Ising chain, with J₁, J₂, J₃, K, L and h

An infinite chain has spins σ = ±1. The energy is the sum over i of w = J₁σᵢ₋₁σᵢ + J₂σᵢ₋₂σᵢ + J₃σᵢ₋₃σᵢ + Kσᵢ₋₄σᵢ₋₂σᵢ + Lσᵢ₋₄σᵢ₋₃σᵢ₋₁σᵢ − hσᵢ. Bound the least energy per site, E₀, over all sequences, for (J₁, J₂, J₃, K, L, h) = (1, −2, 1, 2, 2, 2), (1, −3, 2, −2, 2, 3) and (−1, −1, 1, 1, 2, 1).

A sequence is a walk v → v′ on 16 states, the last four symbols, and w(x) is the cost of appending x. For any function u, u(v′) − u(v) telescopes, so E₀ ≥ min [w + u(v′) − u(v)] over all steps. Any cycle's mean cost is an upper bound, and the best u reaches the minimum mean cycle.

For (1, −2, 1, 2, 2, 2), no step is cheaper than appending + to −−+−, so E₀ ≥ −1 − 2 − 1 − 2 − 2 − 2 = −10.

v | w(+) | w(−)
++++ | 2 | −2
+++− | −4 | 4
++−+ | 2 | −2
++−− | −4 | 4
+−++ | −4 | 4
+−+− | −2 | 2
+−−+ | −4 | 4
+−−− | −2 | 2
−+++ | −6 | 6
−++− | −4 | 4
−+−+ | 2 | −2
−+−− | 4 | −4
−−++ | −4 | 4
−−+− | −10 | 10
−−−+ | 4 | −4
−−−− | −2 | 2

Write the state as abde. A linear program finds the best polynomial u of each degree.
Karp's algorithm finds the cycle (+−+−−−), which gives E₀ ≤ −10/3. Gaps are relative to the full range of the energy per site, from the minimum to the maximum mean cycle, 28/3.
Degree 1, 4 coefficients: u = b − d gives E₀ ≥ −6, a gap of 29%.
Degree 2, 10 coefficients: u = (4a + 4b + 4d + 4e − ab − ae − bd − de)/2 gives E₀ ≥ −4, a gap of 7.1%.
Degree 3, 14 coefficients: u = (6a + 6b + 4d + 6e − 3ab + 4ad − 5ae − 5bd + 6be − 5de + 4abd + 2abe)/6 gives E₀ ≥ −10/3. Then no excess Δ = w + u(v′) − u(v) + 10/3 is negative:

v | u | Δ(+) | Δ(−)
++++ | 10/3 | 16/3 | 0
+++− | 2 | 0 | 10/3
++−+ | 8/3 | 8/3 | 8/3
++−− | −2 | 0 | 26/3
+−++ | 0 | 0 | 14/3
+−+− | 4 | 8/3 | 0
+−−+ | −4/3 | 0 | 22/3
+−−− | −2/3 | 0 | 0
−+++ | 2/3 | 0 | 32/3
−++− | −8/3 | 14/3 | 8
−+−+ | 16/3 | 0 | 0
−+−− | −4/3 | 22/3 | 0
−−++ | −2/3 | 2/3 | 16/3
−−+− | −4/3 | 0 | 40/3
−−−+ | −2 | 26/3 | 0
−−−− | −6 | 16/3 | 16/3

Δ vanishes along +−−− → −−−+ → −−+− → −+−+ → +−+− → −+−− → +−−−, which repeats (+−+−−−), so E₀ = (J₂ + h − J₁ − J₃ − 3K − L)/3 = −10/3. No other cycle ties. A cheapest fault, …(+−+−−−) +−+−+−−− (+−+−−−)…, pays 8/3 on +−+− → −+−+. Now vary J₂ alone. As E₀ is concave, certificates at the crossings and limits (not shown) prove the whole table.

a ground state | E₀ | range
(+−) | J₂ | J₂ ≤ −4
(+−+−−−) | (J₂ − 8)/3 | −4 ≤ J₂ ≤ −1
(++++−−) | (−10 − J₂)/3 | −1 ≤ J₂ ≤ 2
(++−−) | −2 − J₂ | J₂ ≥ 2

For (1, −3, 2, −2, 2, 3), no step is cheaper than appending + to +−++, so E₀ ≥ 1 − 3 − 2 − 2 − 2 − 3 = −11.

v | w(+) | w(−)
++++ | −3 | 3
+++− | −9 | 9
++−+ | 7 | −7
++−− | 1 | −1
+−++ | −11 | 11
+−+− | −9 | 9
+−−+ | −1 | 1
+−−− | 1 | −1
−+++ | −3 | 3
−++− | −1 | 1
−+−+ | −1 | 1
−+−− | 1 | −1
−−++ | −3 | 3
−−+− | −9 | 9
−−−+ | −1 | 1
−−−− | −7 | 7

Karp's algorithm finds the cycle (+++−+−), which gives E₀ ≤ −17/3. Gaps are relative to the full range, 38/3.
Degree 1, 4 coefficients: u = (−5a − d)/2 gives E₀ ≥ −8, a gap of 18%.
Degree 2, 10 coefficients: u = (4d + 9e + 3ad − 4ae + 7be)/3 gives E₀ ≥ −17/3. Then no excess Δ = w + u(v′) − u(v) + 17/3 is negative:

v | u | Δ(+) | Δ(−)
++++ | 19/3 | 8/3 | 2/3
+++− | −5/3 | 0 | 10
++−+ | 5/3 | 38/3 | 0
++−− | −19/3 | 10 | 28/3
+−++ | 5/3 | 0 | 26/3
+−+− | 3 | 0 | 14/3
+−−+ | −3 | 10 | 8
+−−− | −5/3 | 10 | 4
−+++ | 7 | 2 | 0
−++− | −19/3 | 38/3 | 20/3
−+−+ | 19/3 | 0 | 10/3
−+−− | −7 | 32/3 | 10
−−++ | 7/3 | 22/3 | 0
−−+− | −5/3 | 14/3 | 28/3
−−−+ | 5/3 | 16/3 | 10/3
−−−− | −7/3 | 8/3 | 38/3

Δ vanishes along +−+− → −+−+ → +−++ → −+++ → +++− → ++−+ → +−+−, which repeats (+++−+−), so E₀ = (J₂ + 3K − J₁ − J₃ − L − h)/3 = −17/3. No other cycle ties. A cheapest fault, …(+++−+−) ++++−+− (+++−+−)…, pays 2 on −+++ → ++++ and 2/3 on ++++ → +++−, or 8/3 in all. Now vary K alone.

a ground state | E₀ | range
(+++−+−) | (3K − 11)/3 | K ≤ −4/3
(++++−+−) | (3K − 31)/7 | −4/3 ≤ K ≤ 1
(+−) | −4 | 1 ≤ K ≤ 7/3
(+−+−−−) | (−5 − 3K)/3 | K ≥ 7/3

For (−1, −1, 1, 1, 2, 1), no step is cheaper than appending + to +−++, so E₀ ≥ −1 − 1 − 1 + 1 − 2 − 1 = −5.

v | w(+) | w(−)
++++ | 1 | −1
+++− | −1 | 1
++−+ | 1 | −1
++−− | −1 | 1
+−++ | −5 | 5
+−+− | 1 | −1
+−−+ | −5 | 5
+−−− | 1 | −1
−+++ | −5 | 5
−++− | 1 | −1
−+−+ | −1 | 1
−+−− | 5 | −5
−−++ | −3 | 3
−−+− | −5 | 5
−−−+ | 1 | −1
−−−− | −1 | 1

Karp's algorithm finds the cycle (++++−−), which gives E₀ ≤ −7/3. Gaps are relative to the full range, 22/3.
Degree 1, 4 coefficients: nothing is gained, and the gap stays at 36%.
Degree 2, 10 coefficients: u = (2a + 2b + 2d + 2e + ab − ae + bd + de)/2 gives E₀ ≥ −3, a gap of 9.1%.
Degree 3, 14 coefficients: u = (4a + 4b + 2d + 2e + 3ab + 2ad − 3ae + 3bd + 4be + 3de + 2abd + 2abe − 2ade − 2bde)/6 gives E₀ ≥ −7/3. Then no excess Δ = w + u(v′) − u(v) + 7/3 is negative:

v | u | Δ(+) | Δ(−)
++++ | 4 | 10/3 | 0
+++− | 8/3 | 0 | 0
++−+ | 4/3 | 2/3 | 0
++−− | −2/3 | 0 | 16/3
+−++ | −4/3 | 0 | 20/3
+−+− | 0 | 10/3 | 0
+−−+ | −2 | 0 | 20/3
+−−− | 4/3 | 2/3 | 0
−+++ | 4/3 | 0 | 26/3
−++− | −2 | 20/3 | 8/3
−+−+ | 0 | 0 | 10/3
−+−− | −4/3 | 20/3 | 0
−−++ | 2/3 | 0 | 8/3
−−+− | −8/3 | 0 | 26/3
−−−+ | −4/3 | 16/3 | 0
−−−− | 0 | 0 | 10/3

Δ vanishes along ++−− → +−−+ → −−++ → −+++ → ++++ → +++− → ++−−, which repeats (++++−−), so E₀ = (J₁ − J₂ − J₃ − 3K − L − h)/3 = −7/3. Other cycles, such as (++++−+−−−−+−), have no excess either. In all, 16 steps on 15 states lie on such cycles. The largest eigenvalue of their adjacency matrix is the root 1.0835 of x¹² − x⁶ − 1, whose logarithm, 0.080, is the residual entropy per site. Now vary h ≥ 0 alone.

a ground state | E₀ | range
(++++−+−−−−+−) | −7/3 | 0 ≤ h ≤ 1
(++++−−) | (−6 − h)/3 | 1 ≤ h ≤ 3/2
(++++−) | (−8 − 3h)/5 | 3/2 ≤ h ≤ 9
(+) | 2 − h | h ≥ 9